Seven spin-½ electrons on Haldane's sphere at 2l = 5 with softened Coulomb repulsion, total spin 1/2

N = 7 spin-½ electrons share the 6 orbitals of one Landau level on a sphere, a finite shell with l = 5/2. That is one flux quantum below the value 2l = N − 1 of the ferromagnetic ν = 1 state. With n_m the number of pairs of angular momentum 2l − m (spin triplets for odd m, singlets otherwise), and Haldane's pseudopotentials V_m as coefficients,
H = 0.2986 n₀ + 0.2752 n₁ + 0.2592 n₂ + 0.2486 n₃ + 0.2421 n₄ + 0.239 n₅.
These are the rounded values for 1/√(r² + 9) (in units of e²/εℓ) in the n = 0 Landau level, with r the chord in magnetic lengths ℓ and radius √(5/2). There is no neutralizing background. Bound the lowest energy E with total spin S = 1/2.

Bounds are rounded outwards (lower ones down, upper ones up), and the certificate's constant down. Gaps come from the printed numbers.

The 6 numbers n_m ≥ 0 sum to 21, of which S(S + 1)/2 + 3N(N − 2)/8 = 27/2 are triplets. Spread evenly over the pair states they give 5.6434, the mean energy of all 210 states with S = S_z = 1/2. The best S = 1/2 vector in 36 occupation states (10 ms) gives E ≤ 5.5733. Gaps to the upper bound are given as shares of the 0.0701 gained below that mean.

Minimizing ⟨H⟩ over mean n_m, under conditions that every state obeys, bounds E from below. The rank-k density multipole has the square G_k = 7 + 2 Σ R_k(m) n_m ≥ 0, where the 6j symbol in R_k(m) = 6(−1)^m{5/2 5/2 5−m; 5/2 5/2 k} makes it a polynomial in x = (5 − m)(6 − m)/17.5 − 1: R₁ = x, R₂ = (105 x² + 6 x − 35)/64. The spin density gives G′_k = 21 + 2 (Σ_triplet − 3 Σ_singlet) R_k n_m ≥ 0. The five holes form h_m = n_m − (1/6) w_m ≥ 0 pairs in a channel of w_m states, so n₀ ≥ 11/6, n₁ ≥ 9/2, n₂ ≥ 7/6 and so on.
With G₁ alone, the minimum 5.5570 has n₁ = 541/56, n₂ = 7.5 and n₃ = 215/56, where R₁ ≈ 0.143, −0.314, −0.657 and G₁ = 0.
With G₁ and G₂ alone, the minimum 5.5691 has n₀ ≈ 0.222, n₁ = 13.5, n₂ ≈ 1.50 and n₄ = 485/84, where R₂ ≈ 0.357, −0.500, −0.414, 0.657 and G₁ = G₂ = 0.
With G₁, …, G₃ alone, the minimum 5.5697 has n₀ ≈ 1.50, n₁ ≈ 8.89, n₂ ≈ 6.00, n₃ ≈ 1.91 and n₅ = 73/27, where R₃ ≈ 0.119, −0.452, 0.376, 0.414, −1.000 and G₁ = G₂ = G₃ = 0.
Each row gives the bound, and the multipole that its minimum violates most (relative to its constant term), both from unrounded n_m.
conditions | E ≥ | gap | worst multipole | time
G_k, k ≤ 1 | 5.5570 | 23% | G₂ = −8.1 | <1 ms
G_k, k ≤ 2 | 5.5691 | 6.0% | G₃ = −7.7 | <1 ms
G_k, k ≤ 3 | 5.5697 | 5.1% | G′₃ = −5.5 | <1 ms
all G_k, G′_k | 5.5697 | 5.1% | all ≥ 0 | 1 ms
+ holes | 5.5700 | 4.7% | all ≥ 0 | 1 ms
Onsager's choice, subtracting the potential's own multipole expansion, gives 5.5686 (gap 6.7%).

A rounded certificate for the full linear program subtracts
0.01768 G₁ + 0.0014 G₂ + 0.00088 h₀ + 0.0001 h₄ + 0.00008 (triplets − 27/2)
from H, leaving the constant −0.130817 and pair energies ≥ 0.271462. So E ≥ 21·0.271462 − 0.130817 ≥ 5.5698. The best trial state's excess of 0.0035 over that sits, by unrounded values, in G₁ (45%), G₂ (44%) and h₄ (5%), with the other 6% in smaller terms. The unrounded certificate, which isn't printed, proves the stronger 5.5700.

For cubic O, O†O + OO† has no three-body part, so it constrains the n_m too. Its positivity for O = a†a†a† (T1: 10 blocks up to 2×2, 20 ms) gives 5.5714 (gap 2.7%). Adding O = a†a†a (T2: 15 blocks up to 6×6, 50 ms) leaves the bound as it is. In all, 5.5714 ≤ E ≤ 5.5733, with the lower bound from the run with T1, whose own certificate isn't printed.

The mean n_m at each optimum, and the structure factor from all the unrounded n_m (uncertified):
m | x | spread evenly | linear program | + T1, T2 | best trial
0 | 0.71 | 3.93 | 1.83 | 1.83 | 1.85
1 | 0.14 | 8.10 | 8.26 | 9.00 | 9.09
2 | −0.31 | 2.50 | 5.17 | 3.60 | 3.57
3 | −0.66 | 4.50 | 3.83 | 3.99 | 3.76
4 | −0.89 | 1.07 | 0.50 | 2.07 | 2.07
5 | −1.00 | 0.90 | 1.41 | 0.51 | 0.65
G_k/7 for k = 1, …, 5, linear program: 0, 0, 0.56, 1.12, 0.43.
+ T1, T2: 0.00, 0.12, 0.43, 0.54, 0.93.
Best trial: 0.01, 0.15, 0.35, 0.60, 0.92.

The same conditions, spin by spin:
S | E ≥ | E ≤
1/2 | 5.5714 | 5.5733
3/2 | 5.5712 | 5.5789
5/2 | 5.5727 | 5.5895
No spin is excluded for the ground state. A Zeeman term −B S_z forces S = 5/2 when B > 0.0183.